Ground-state bootstrap of a circuit of five Josephson junctions on four islands

Superconducting islands 1, 2, 3 and 4 and the ground, 0, are joined by the junctions 1–0 (area 2), 1–3, 1–4, 2–0 and 4–0. A junction of the default area, 1, has capacitance C and Josephson energy 2, in units of e²/2C. A further capacitance 0.5C joins each of 1–2, 2–3 and 3–4. H = 4nᵀc⁻¹n + V, where c is the capacitance matrix in units of C, nⱼ = −i ∂/∂φⱼ counts Cooper pairs, with no cut-off, and
  V = −4 cos φ₁ − 2 cos φ₂ − 2 cos φ₄ − 2 cos(φ₁ − φ₄) − 2 cos(φ₁ − φ₃).
Bound the ground energy E₀ on both sides.

Bounds, including derived ones, are rounded outwards (lower ones down, upper ones up). Gaps and growth factors come from the printed numbers.

Here c = [4.5, −0.5, −1, −1; −0.5, 2, −0.5, 0; −1, −0.5, 2, −0.5; −1, 0, −0.5, 2.5], so the charging energy is (71n₁² + 62n₁n₂ + 106n₁n₃ + 78n₁n₄ + 127n₂² + 106n₂n₃ + 46n₂n₄ + 159n₃² + 106n₃n₄ + 111n₄²)/53. The ground state is invariant under (φ₁, φ₂, φ₃, φ₄) → (−φ₁, −φ₂, −φ₃, −φ₄). For an angle θ, write i[H, θ] = 2κm with [θ, m] = i, and V′ = i[m, V]. The stationarity of m sin tθ is the recursion 2κt⟨m cos tθ m⟩ = ⟨V′ sin tθ⟩ − ½κt³⟨cos tθ⟩. For instance, at t = 1:
  θ = φ₁: κ = 71/53, m = (71n₁ + 31n₂ + 53n₃ + 39n₄)/71, V′ = (284 sin φ₁ + 62 sin φ₂ + 78 sin φ₄ + 64 sin(φ₁ − φ₄) + 36 sin(φ₁ − φ₃))/71
    ⟨m cos θ m⟩ = (15052 − 5041⟨cos φ₁⟩ + 1908⟨cos φ₃⟩ + 3392⟨cos φ₄⟩ − 15052⟨cos 2φ₁⟩ − 3286⟨cos(φ₁ + φ₂)⟩ − 4134⟨cos(φ₁ + φ₄)⟩ + 4134⟨cos(φ₁ − φ₄)⟩ + 3286⟨cos(φ₁ − φ₂)⟩ − 3392⟨cos(2φ₁ − φ₄)⟩ − 1908⟨cos(2φ₁ − φ₃)⟩)/20164
  θ = φ₁ − φ₄: κ = 104/53, m = (4n₁ + n₂ − 9n₄)/13, V′ = (16 sin φ₁ + 2 sin φ₂ − 18 sin φ₄ + 26 sin(φ₁ − φ₄) + 8 sin(φ₁ − φ₃))/13
    ⟨m cos θ m⟩ = (689 + 477⟨cos φ₁⟩ + 424⟨cos φ₄⟩ − 676⟨cos(φ₁ − φ₄)⟩ + 212⟨cos(φ₃ − φ₄)⟩ − 424⟨cos(2φ₁ − φ₄)⟩ − 53⟨cos(φ₁ + φ₂ − φ₄)⟩ − 477⟨cos(φ₁ − 2φ₄)⟩ + 53⟨cos(φ₁ − φ₂ − φ₄)⟩ − 689⟨cos(2φ₁ − 2φ₄)⟩ − 212⟨cos(2φ₁ − φ₃ − φ₄)⟩)/2704

For a real periodic F, H is the local energy ε = (H exp F)/exp F plus a positive form in the operators ∂ⱼ − ∂ⱼF. Take
  F = 0.95 cos φ₁ + 0.45 cos φ₂ + 0.42 cos φ₄ + 0.46 cos(φ₁ − φ₄) + 0.46 cos(φ₁ − φ₃)
  ∂₁F = −0.95 sin φ₁ − 0.46 sin(φ₁ − φ₄) − 0.46 sin(φ₁ − φ₃)
  ∂₂F = −0.45 sin φ₂
  ∂₃F = 0.46 sin(φ₁ − φ₃)
  ∂₄F = −0.42 sin φ₄ + 0.46 sin(φ₁ − φ₄)
  ε = (−1576202 − 3169208 cos φ₁ − 977000 cos φ₂ − 157320 cos φ₃ − 1467280 cos φ₄ + 640775 cos 2φ₁ + 265050 cos(φ₁ + φ₂) + 311220 cos(φ₁ + φ₄) − 1474420 cos(φ₁ − φ₄) − 979200 cos(φ₁ − φ₃) − 265050 cos(φ₁ − φ₂) + 257175 cos 2φ₂ + 86940 cos(φ₂ + φ₄) − 86940 cos(φ₂ − φ₄) − 135424 cos(φ₃ − φ₄) + 195804 cos 2φ₄ + 279680 cos(2φ₁ − φ₄) + 157320 cos(2φ₁ − φ₃) + 33120 cos(φ₁ + φ₂ − φ₄) − 91080 cos(φ₁ + φ₂ − φ₃) + 278208 cos(φ₁ − 2φ₄) − 54096 cos(φ₁ − φ₃ + φ₄) + 54096 cos(φ₁ − φ₃ − φ₄) − 33120 cos(φ₁ − φ₂ − φ₄) + 91080 cos(φ₁ − φ₂ − φ₃) + 220064 cos(2φ₁ − 2φ₄) + 135424 cos(2φ₁ − φ₃ − φ₄) + 262384 cos(2φ₁ − 2φ₃))/1060000
A sum of squares proves ε ≥ −7.2, so E₀ ≥ −7.2.

At level L, an operator O combines products of up to L of V's exponentials, and of up to L − 1 with one nⱼ. Every state has ⟨O†O⟩ ≥ 0, and the ground state is stationary and has ⟨O†[H, O]⟩ ≥ 0 too. The least and greatest ⟨H⟩ that they allow bound E₀, by exactly checked semidefinite duals. The gap is from the lower bound to the best trial energy, relative to the energy gained from V, −E₀ ≈ 5.98.

L | operators | lower, from ⟨O†O⟩ alone | lower | upper | gap | seconds
1 | 15 | −6.71 | −6.50 | none | 0.086 | 0.1
2 | 99 | −6.053 | −5.997 | −4.26 | 0.0023 | 65

Trial states give E₀ ≤ −5.36 (a product state) and E₀ ≤ −5.983 (all |nⱼ| ≤ 6). With constraints left out at level 2:

restriction | lower | distance from the best trial energy grows by
only multiples of one term's angle | −6.003 | ×1.4
no new operator uses φ₁ | −6.016 | ×2.4
no new operator uses φ₁ − φ₄ | −6.006 | ×1.6

The constraints bound other means too. The last two columns are uncertified.

mean of | certified at level 2, with ⟨H⟩ ≤ the trial energy | an optimum of ⟨O†O⟩ ≥ 0 at level 1 | product state
cos φ₁ | [0.8120, 0.8181] | 0.82 | 0.84
cos(φ₁ − φ₃) | [0.556, 0.627] | 0.64 | 0.38

With a flux phase of π on junction 1–4 instead, level 2 and a trial state put E₀ in [−4.052, −4.041], higher by at least 1.93. Second-order perturbation theory gives −9.64, which is provably too low. The harmonic approximation min V + ½Σω, with min V ≈ −12 and ω ≈ 2.32, 3.10, 3.85, 4, gives −5.365, which is provably too high.